Anticommuting sets for the Ising model in a tilted field on a square

Each site has a spin ½ with Pauli matrices X, Y, Z, and a string is a product of these. Enclose the lowest eigenvalue E₀ of
  (a) H = −Z₁Z₂ − Z₁Z₄ − Z₂Z₃ − Z₃Z₄ − 2X₁ − 2X₂ − X₃ − X₄ − Z₁ − Z₂ − 2Z₃ − 2Z₄
  (b) H = −3Z₁Z₂ − 3Z₁Z₄ − 3Z₂Z₃ − 3Z₃Z₄ − 2X₁ − 2X₂ − 2X₃ − 2X₄ − 2Z₁ − 2Z₂ − 2Z₃ − 2Z₄

Bounds are rounded outwards (lower ones down, upper ones up). Percentages come from the rounded numbers as printed.

(a) Giving each term its own lowest eigenvalue, E₀ ≥ −16. These terms anticommute:
  Z₁Z₂ with X₁, X₂
  Z₁Z₄ with X₁, X₄
  Z₂Z₃ with X₂, X₃
  Z₃Z₄ with X₃, X₄
  X₁ with Z₁
  X₂ with Z₂
  X₃ with Z₃
  X₄ with Z₄
A sum Σ aP of mutually anticommuting strings squares to Σ a², so it is at least −√(Σ a²). Splitting the terms into such groups,
  −2X₁ − Z₁ ≥ −√(4 + 1) = −√5
  −2X₂ − Z₂ ≥ −√(4 + 1) = −√5
  −X₃ − 2Z₃ ≥ −√(1 + 4) = −√5
  −X₄ − 2Z₄ ≥ −√(1 + 4) = −√5
  −Z₁Z₂ − Z₂Z₃ − Z₁Z₄ − Z₃Z₄ ≥ −4 (term by term)
and E₀ ≥ −4 − 4√5 ≥ −12.9443.

Putting a = ⟨P⟩ gives Σ⟨P⟩² ≤ 1 on any such set. These inequalities can be added with weights, even where the sets overlap. The weighted sets
  2 × {X₁, Z₁}
  2 × {X₂, Z₂}
  1 × {Z₁Z₂, X₁}
  1 × {Z₁Z₂, X₂}
  3 × {X₃, Z₃}
  2 × {Z₂Z₃, X₂}
  3 × {X₄, Z₄}
  2 × {Z₁Z₄, X₁}
  1 × {Z₃Z₄, X₃}
  1 × {Z₃Z₄, X₄}
add up to 2⟨Z₁Z₂⟩² + 2⟨Z₁Z₄⟩² + 2⟨Z₂Z₃⟩² + 2⟨Z₃Z₄⟩² + 5⟨X₁⟩² + 5⟨X₂⟩² + 4⟨X₃⟩² + 4⟨X₄⟩² + 2⟨Z₁⟩² + 2⟨Z₂⟩² + 3⟨Z₃⟩² + 3⟨Z₄⟩² ≤ 18. By Cauchy–Schwarz, with each squared coupling divided by its coefficient in that sum,
  ⟨H⟩² ≤ 18·(1/2 + 1/2 + 1/2 + 1/2 + 4/5 + 4/5 + 1/4 + 1/4 + 1/2 + 1/2 + 4/3 + 4/3) = 699/5,
so E₀ ≥ −11.8238.

For an upper bound, take these blocks side by side (unnormalized, with Z = 1 on ↑):
  6|↑↑⟩ + 2|↑↓⟩ + 2|↓↑⟩ + |↓↓⟩ on sites 1 and 2, with ⟨X₁⟩ = ⟨X₂⟩ = 28/45, ⟨Z₁⟩ = ⟨Z₂⟩ = 7/9, ⟨Z₁Z₂⟩ = 29/45
  7|↑↑⟩ + |↑↓⟩ + |↓↑⟩ on sites 3 and 4, with ⟨X₃⟩ = ⟨X₄⟩ = 14/51, ⟨Z₃⟩ = ⟨Z₄⟩ = 49/51, ⟨Z₃Z₄⟩ = 47/51
A term's mean is the product of its parts' means in the blocks. This gives ⟨H⟩ = −29/45 − (7/9)·(49/51) − (7/9)·(49/51) − 47/51 − 2·(28/45) − 2·(28/45) − 14/51 − 14/51 − 7/9 − 7/9 − 2·(49/51) − 2·(49/51) ≤ −11.4971.

Hence −11.8238 ≤ E₀ ≤ −11.4971, a gap of 2.8% of the trial energy's depth below the spectrum's mean (at 0). Numerically (uncertified) E₀ ≈ −11.5164, so the lower bound has 94% of the slack. In the numerical ground state the sets have Σ⟨P⟩² ≈ 1.00, 1.00, 0.80, 0.80, 1.00, 0.96, 1.00, 0.96, 0.94, 0.94. Equality in the bound would need, among other things, ⟨X₃⟩ ≈ 0.38, ⟨X₄⟩ ≈ 0.38 and ⟨Z₃⟩ ≈ 1.01, where that state has 0.26, 0.26 and 0.96.

(b) Term by term, E₀ ≥ −28. Grouping the terms,
  −2X₁ − 3Z₁Z₂ ≥ −√(4 + 9) = −√13
  −2X₂ − 3Z₂Z₃ ≥ −√(4 + 9) = −√13
  −2X₃ − 3Z₃Z₄ ≥ −√(4 + 9) = −√13
  −2X₄ − 3Z₁Z₄ ≥ −√(4 + 9) = −√13
  −2Z₁ − 2Z₂ − 2Z₃ − 2Z₄ ≥ −8 (term by term)
and E₀ ≥ −8 − 4√13 ≥ −22.4223.

The weighted sets
  2 × {X₁, Z₁}
  2 × {X₂, Z₂}
  3 × {Z₁Z₂, X₁}
  2 × {X₃, Z₃}
  3 × {Z₂Z₃, X₂}
  2 × {X₄, Z₄}
  3 × {Z₁Z₄, X₄}
  3 × {Z₃Z₄, X₃}
add up to 3⟨Z₁Z₂⟩² + 3⟨Z₁Z₄⟩² + 3⟨Z₂Z₃⟩² + 3⟨Z₃Z₄⟩² + 5⟨X₁⟩² + 5⟨X₂⟩² + 5⟨X₃⟩² + 5⟨X₄⟩² + 2⟨Z₁⟩² + 2⟨Z₂⟩² + 2⟨Z₃⟩² + 2⟨Z₄⟩² ≤ 20. By Cauchy–Schwarz,
  ⟨H⟩² ≤ 20·(9/3 + 9/3 + 9/3 + 9/3 + 4/5 + 4/5 + 4/5 + 4/5 + 4/2 + 4/2 + 4/2 + 4/2) = 464,
so E₀ ≥ −4√29 ≥ −21.5407.

For an upper bound, take these blocks side by side:
  7|↑↑⟩ + |↑↓⟩ + |↓↑⟩ on sites 1 and 2, with ⟨X₁⟩ = ⟨X₂⟩ = 14/51, ⟨Z₁⟩ = ⟨Z₂⟩ = 49/51, ⟨Z₁Z₂⟩ = 47/51
  7|↑↑⟩ + |↑↓⟩ + |↓↑⟩ on sites 3 and 4, with ⟨X₃⟩ = ⟨X₄⟩ = 14/51, ⟨Z₃⟩ = ⟨Z₄⟩ = 49/51, ⟨Z₃Z₄⟩ = 47/51
This gives ⟨H⟩ = −3·(47/51) − 3·(49/51)·(49/51) − 3·(49/51)·(49/51) − 3·(47/51) − 2·(14/51) − 2·(14/51) − 2·(14/51) − 2·(14/51) − 2·(49/51) − 2·(49/51) − 2·(49/51) − 2·(49/51) ≤ −20.9504.

Hence −21.5407 ≤ E₀ ≤ −20.9504, a gap of 2.8% of the trial energy's depth below the spectrum's mean (at 0). Numerically E₀ ≈ −21.0028, so the lower bound has 91% of the slack. In the ground state the sets have Σ⟨P⟩² ≈ 1.00, 1.00, 0.94, 1.00, 0.94, 1.00, 0.94, 0.94. Equality in the bound would need, among other things, ⟨X₁⟩ ≈ 0.37, ⟨X₂⟩ ≈ 0.37 and ⟨X₃⟩ ≈ 0.37, where that state has 0.25, 0.25 and 0.25.